Sums of squares for a spin-½ chain of period two with XXZ, YY and Z terms

Each cell n ∈ ℤ has two spins ½, with Pauli matrices (Xₙ, Yₙ, Zₙ) and (X′ₙ, Y′ₙ, Z′ₙ), and

H = Σₙ [−XₙX′ₙZₙ₊₁ + Y′ₙYₙ₊₁ + 0.25 Zₙ].

Bound the ground-state energy per cell, e, by writing H as a constant plus squares.

Bounds are rounded outwards (lower ones down, upper ones up), but values after ≈ are rounded to the nearest. Gaps come from the printed numbers.

Term by term, e ≥ −2.25. Anticommuting terms do better: (Y′₁Y₂ − X₂X′₂Z₃ + 0.25Z₂)² = 2.0625, so e ≥ −√2.0625 ≥ −1.437.

A square A†A has a nonnegative mean, and a Pauli string's lies in [−1, 1]. Write ≃ for equality once summed over translates.
A = 6 + Z₂ + 4Y′₁Y₂ − 4X₂X′₂Z₃ has A†A = 69 + 12Z₂ + 48Y′₁Y₂ − 48X₂X′₂Z₃ ≃ 69 + 12Z₁ + 48Y′₁Y₂ − 48X₁X′₁Z₂.
The summand of H is then ≃ (1/48) A†A − 23/16, so e ≥ −23/16 ≈ −1.4375. That does no better than the anticommuting sets.

Matrix-product states of bond dimension χ give e ≤ −1.3602 (χ = 2) and −1.3627 (χ = 4 to 32). The best product state found has −1.0308, which puts the correlation energy at about 0.3319. Gaps to −1.3627 below are fractions of that.

A semidefinite program finds the best squares built from all strings, of limited length, in a window of sites (ordered 1, 1′, 2, …), with leftover terms of H bounded by their size:

most factors | most sites spanned | window | strings | e ≥ | gap | time
1 | 1 | 4 | 13 | −2.031 | 201% | 0.02 s
1 | 1 | 12 | 37 | −2.031 | 201% | 0.02 s
2 | 2 | 4 | 40 | −2.009 | 195% | 0.03 s
2 | 2 | 10 | 112 | −1.437 | 22% | 0.04 s
2 | 3 | 6 | 100 | −1.437 | 22% | 0.05 s
3 | 3 | 4 | 112 | −2.008 | 194% | 0.04 s
3 | 3 | 6 | 208 | −1.388 | 7.6% | 0.1 s
2 | 3 | 10 | 184 | −1.437 | 22% | 0.08 s
3 | 3 | 8 | 304 | −1.3709 | 2.5% | 0.2 s
3 | 3 | 12 | 496 | −1.3709 | 2.5% | 0.4 s
3 | 4 | 6 | 397 | −1.374 | 3.4% | 0.2 s
4 | 4 | 6 | 640 | −1.374 | 3.4% | 0.6 s
4 | 4 | 8 | 1024 | −1.3658 | 0.93% | 2 s

So −1.3658 ≤ e ≤ −1.3627. The lower bound comes from the row (4, 4, 8), by a separate certificate that is not printed.

uncertified mean | best row's optimum | trial state
XₙX′ₙZₙ₊₁ | 0.519 | 0.508
Y′ₙYₙ₊₁ | −0.797 | −0.804
Zₙ | −0.199 | −0.201